Ground-state positivity for the transverse-field Ising model on a tree of five sites

Each site has a spin ½ with Pauli matrices X, Y, Z, and a string is a product of these. Without a trial state, bound ⟨O⟩ from below in every ground state, for
  (a) H = −Z₁Z₂ − Z₂Z₃ − Z₂Z₄ − Z₄Z₅ − X₁ − X₂ − X₃ − X₄ − X₅
    O = X₁
  (b) H = Z₁Z₂ + Z₂Z₃ + Z₂Z₄ + Z₄Z₅ − 2X₁ − 2X₂ − X₃ − 2X₄ − 2X₅
    O = X₂
  (c) H = 3Z₁Z₂ + 3Z₂Z₃ + 2Z₂Z₄ + 2Z₄Z₅ − 2X₁ − 5X₂ − 2X₃ − 5X₄ − 5X₅
    O = X₄
  (d) H = Z₁Z₂ + Z₂Z₃ + 4Z₂Z₄ + Z₄Z₅ − X₁ − X₂ − X₃ − X₄ − X₅
    O = X₄

Lower bounds are rounded down. Percentages come from the rounded numbers as printed.

(a) No operator A can lower a ground state's energy E₀, so ⟨A†[H, A]⟩ = ⟨A†(H − E₀)A⟩ ≥ 0. Write Re for the Hermitian part. Squares have nonnegative means in any state. Take
  A₁ = 4Z₁ − 3iY₁
    [H, A₁] = 6X₁Z₂ + 8iY₁ − 6Z₁
    Re(A₁†[H, A₁]) = −48 + 18Z₁Z₂ + 50X₁
  A₂ = 3Z₁ − 2iY₁ − 2Z₂
    A₂†A₂ = 17 − 12X₁ − 12Z₁Z₂
Let W = 2Re(A₁†[H, A₁]) + 3A₂†A₂, and compare it with O term by term:
operator | coefficient in W | in 64·O
X₁ | 2·50 + 3·(−12) = 64 | 64
Z₁Z₂ | 2·18 + 3·(−12) = 0 | 0
1 | 2·(−48) + 3·17 = −45 | 0
So 64·O = W + 45. As ⟨W⟩ ≥ 0, ⟨O⟩ ≥ 45/64 ≥ 0.7031.

Numerically (uncertified) the mean is 0.837, of which the bound proves 84%.

(b) A commutator with H has mean 0 in any eigenstate. Take
  A₁ = 8Z₂ − 4iY₂ − Z₃
    [H, A₁] = −8Z₁X₂ − 8X₂Z₃ − 16Z₂ − 8X₂Z₄ + 32iY₂ − 2iY₃
    Re(A₁†[H, A₁]) = −256 − 32Z₁Z₂ − 16Z₂Z₃ − 32Z₂Z₄ + 328X₂ + 2X₃ + 8Z₁X₂Z₃ + 8X₂Z₃Z₄ + 8Y₂Y₃
  A₂ = 2 + Z₁Z₂ + Z₂Z₄ − iY₂Z₃
    A₂†A₂ = 7 + 4Z₁Z₂ + 4Z₂Z₄ + 2Z₁Z₄ − 2Z₁X₂Z₃ − 2X₂Z₃Z₄
  i[H, Y₂Z₃]/2 = Z₁X₂Z₃ + X₂ + X₂Z₃Z₄ + 2Z₂Z₃ − Y₂Y₃, whose mean is 0
Let W = Re(A₁†[H, A₁]) + 8A₂†A₂ + 8(i[H, Y₂Z₃]/2):
operator | in W | in 336·O
X₂ | 328 + 8 = 336 | 336
Z₁Z₂ | −32 + 8·4 = 0 | 0
Z₂Z₃ | −16 + 8·2 = 0 | 0
Z₂Z₄ | −32 + 8·4 = 0 | 0
X₃ | 2 | 0
Z₁X₂Z₃ | 8 + 8·(−2) + 8 = 0 | 0
X₂Z₃Z₄ | 8 + 8·(−2) + 8 = 0 | 0
Y₂Y₃ | 8 + 8·(−1) = 0 | 0
Z₁Z₄ | 8·2 = 16 | 0
1 | −256 + 8·7 = −200 | 0
So 336·O = W + 200 − 2X₃ − 16Z₁Z₄. As ⟨W⟩ ≥ 0 and no string's mean exceeds 1 in size, ⟨O⟩ ≥ (200 − 2 − 16)/336 = 13/24 ≥ 0.5416.

Numerically the mean is 0.881, of which the bound proves 61%.

(c) Take
  A₁ = 8Z₄ − 7iY₄ − Z₂
    [H, A₁] = −28Z₂X₄ − 70Z₄ − 28X₄Z₅ − 10iY₂ + 80iY₄
    Re(A₁†[H, A₁]) = −1120 − 126Z₂Z₄ − 196Z₄Z₅ + 10X₂ + 1158X₄ + 28Z₂X₄Z₅ + 70Y₂Y₄
  A₂ = 6X₄ + 7Z₄Z₅ − 2iZ₂Y₄ − 8iY₄Z₅
    A₂†A₂ = 153 + 24Z₂Z₄ + 96Z₄Z₅ − 28Z₂X₄Z₅ − 112X₄ + 32Z₂Z₅
  i[H, Z₂Y₄]/2 = 2X₄ + 2Z₂X₄Z₅ − 5Y₂Y₄ + 5Z₂Z₄, whose mean is 0
Let W = Re(A₁†[H, A₁]) + 2A₂†A₂ + 14(i[H, Z₂Y₄]/2):
operator | in W | in 962·O
X₄ | 1158 + 2·(−112) + 14·2 = 962 | 962
Z₂Z₄ | −126 + 2·24 + 14·5 = −8 | 0
Z₄Z₅ | −196 + 2·96 = −4 | 0
X₂ | 10 | 0
Z₂X₄Z₅ | 28 + 2·(−28) + 14·2 = 0 | 0
Y₂Y₄ | 70 + 14·(−5) = 0 | 0
Z₂Z₅ | 2·32 = 64 | 0
1 | −1120 + 2·153 = −814 | 0
So 962·O = W + 814 + 8Z₂Z₄ + 4Z₄Z₅ − 10X₂ − 64Z₂Z₅. Thus ⟨O⟩ ≥ (814 − 8 − 4 − 10 − 64)/962 = 28/37 ≥ 0.7567.

Numerically the mean is 0.948, of which the bound proves 80%.

(d) Take
  A₁ = Y₄ + 6iZ₄
    [H, A₁] = −8iZ₂X₄ − 2iX₄Z₅ − 2iZ₄ − 12Y₄
    Re(A₁†[H, A₁]) = −24 − 8Z₂Z₄ − 2Z₄Z₅ + 74X₄
Let W = 13Re(A₁†[H, A₁]):
operator | in W | in 962·O
X₄ | 13·74 = 962 | 962
Z₂Z₄ | 13·(−8) = −104 | 0
Z₄Z₅ | 13·(−2) = −26 | 0
1 | 13·(−24) = −312 | 0
So 962·O = W + 312 + 104Z₂Z₄ + 26Z₄Z₅. Thus ⟨O⟩ ≥ (312 − 104 − 26)/962 = 7/37 ≥ 0.1891.

Numerically the mean is 0.306, of which the bound proves 62%.